Bosons with attraction between neighbours on the ABB chain at filling 1/2

Each site of the infinite ABB chain (the pattern A, B, B repeats) holds any number of bosons, n = b†b. An A site (1/3 of all) has 2 AB bonds, and a B site has 1 AB bond and 1 BB bond.
H = −Σ_AB K_ij − ¼ Σ_BB K_ij − (1/3) Σ_AB n_i n_j − (1/12) Σ_BB n_i n_j + Σ u_i, with K_ij = b_i†b_j + h.c. and u = (5/2)n(n − 1), to which B sites add (3/2)n.
Bound e, the lowest energy per site at mean density ⟨n⟩ = 1/2.

Bounds and percentage ranges are rounded outwards (lower ends down, upper ends up), and the tail's coefficients down. Gaps and other percentages come from the printed numbers.

Anderson's bound writes H as a sum of overlapping cluster Hamiltonians h, each at least its lowest level. A chemical potential handles the density: replacing u by v = u − 0.5n shifts e by −0.25. Each h conserves N = Σ n, so small N can be diagonalized (levels at or near the minimum are rounded down, to certified floors). For the tail of large N, h is bounded by a sum of one-site floors, since ±K_ij ≤ n_i + n_j, and 2n_i n_j ≤ n_i² + n_j².
An AB bond, from A to B, has h = −K₁₂ − (1/3)n₁n₂ + ½v₁ + 0.8v₂. On |0, 2⟩, |1, 1⟩, |2, 0⟩ it is [5.6, −√2, 0; −√2, 13/60, −√2; 0, −√2, 2]. For N = 0…3 the lowest levels are 0, −0.85444, −0.8078, 0.608. For whole n the floor is (13/12)n² − 2.5n ≥ 3n − 6.75 on A and (11/6)n² − 2.2n ≥ 3n − 101/30 on B, so h ≥ 3N − 607/60, which is at least 1.88333 from N = 4 on.
A BB bond has h = −¼K₁₂ − (1/12)n₁n₂ + 0.2(v₁ + v₂). On |1, 1⟩, |2, 0⟩ (symmetrized) it is [19/60, −1/2; −1/2, 1.4]. For N = 0…2 the lowest levels are 0, −0.05001, 0.1212. For whole n the floor is (11/24)n² − 0.55n ≥ 0.7n − 19/24 on each end, so h ≥ 0.7N − 19/12, which is at least 0.51666 from N = 3 on.
So e ≥ 0.25 + 2/3 × (−0.85444) + 1/3 × (−0.05001) ≥ −0.3363.

For the star of bonds around an A site, let h be 0.95u − 0.24n at the centre, plus the mean of 1.72u − 0.64n − 1.9K − (2/3)n n_centre over its 2 AB neighbours. For N = 0…4 the lowest levels are 0, −1.1084, −1.11128, −0.4388, 1.937. For whole n the floor is (49/24)n² − 4.515n ≥ 3n − 6.8634 on the centre and (119/60)n² − 2.13n ≥ 3n − 236/75 on each of 2 tips, so h ≥ 3N − 13.157, which is at least 1.843 from N = 5 on.
For the star of bonds around a B site, let h be 0.1u + 0.01n at the centre, plus 0.025u − 0.01n − 0.05K for its AB neighbour, plus 0.04u + 0.05n − 0.125K − (1/24)n n_centre for its BB neighbour. For N = 0…4 the lowest levels are 0, −0.03737, −0.0346, 0.022, 0.1334. For whole n the floor is (11/48)n² − 0.265n ≥ 0.15n − 0.18584 on the centre, 0.0625n² − 0.1225n ≥ 0.15n − 0.295 on one tip and (19/240)n² − 0.115n ≥ 0.15n − 16/75 on one tip, so h ≥ 0.15N − 0.69418, which is at least 0.05582 from N = 5 on.
The stars add up to H with u replaced by u − 0.26n, so e ≥ 0.13 + 1/3 × (−1.11128) + 2/3 × (−0.03737) ≥ −0.2654.

Trial states bound e from above. The best Gutzwiller product of one-site states that was found has probabilities P(0), P(1), … ≈ 0.261, 0.679, 0.059, 0.001, <0.001, … with |⟨b⟩| = 0.72 on A, and 0.659, 0.331, 0.010, <0.001, … with |⟨b⟩| = 0.55 on B. From its unrounded amplitudes, on-site energy 0.48594, neighbours' interaction −0.06563 and hopping −0.57427 give e ≤ −0.1539. Products of clusters of 2 sites, holding 1/2 of the AB bonds and 1/2 of the BB bonds, give −0.1856. Matrix-product states of bond dimension 2, 4, 8 and 12 give −0.2374, −0.2439, −0.2443 and −0.2444.

In the table, a cluster's bonds first have equal weights within a class, each with its share of its ends. Then each u, n, K_ij and n_i n_j gets its own weight. The chemical potential is optimized for every entry. Sectors up to the listed N are certified one by one, on symmetric states, which hold the lowest level by Perron–Frobenius. An asterisk means that the tail's floor is reached, so a higher N could do better. Gaps from the reweighted bounds to −0.2444 are relative to T = 0.636, the size of the hopping energy in the matrix-product state.
clusters | sites | N ≤ | states in the largest sector | e ≥ (equal) | e ≥ (reweighted) | gap | seconds
bonds | 2, 2 | 24 | 25 | −0.3331 | −0.3242 | 13% | 0.2
stars | 3, 3 | 7 | 36 | −0.2842 | −0.2640 | 3.1% | 0.2
4 consecutive sites | 4, 4 | 10 | 286 | −0.2893 | −0.2601* | 2.5% | 1
5 consecutive sites | 5, 5 | 10 | 1001 | −0.2684 | −0.2552 | 1.7% | 1
6 consecutive sites | 6, 6 | 15 | 15504 | −0.2629 | −0.2549 | 1.7% | 11
7 consecutive sites | 7, 7 | 17 | 100947 | −0.2645 | −0.2503* | 0.93% | 120

For the 7 consecutive sites, leaving the weights of n, of u or of the bonds unoptimized gives −0.2540, −0.2547 or −0.2613. With all weights free, also making equivalent sites agree on every P(n) up to n = 4 adds nothing visible. Thus −0.2503 ≤ e ≤ −0.2444, and the Gutzwiller bound is too high by 14% to 16% of T.

With the hopping scaled by s, using reweighted 5 consecutive sites:
s | e ≥ | Gutzwiller e ≤ | its largest |⟨b⟩|
1/4 | 0.1463 | 0.1639 | 0.45
1/2 | 0.0399 | 0.0913 | 0.52
3/4 | −0.0991 | −0.0191 | 0.65
5/4 | −0.4212 | −0.3039 | 0.75
3/2 | −0.5933 | −0.4636 | 0.77
2 | −0.9485 | −0.8010 | 0.80
As e is concave in s, the true hopping energy at s = 1 is at least (−0.5933 + 0.2444)/0.5 = −0.6978 and at most (−0.2444 + 0.0991)/0.25 = −0.5812.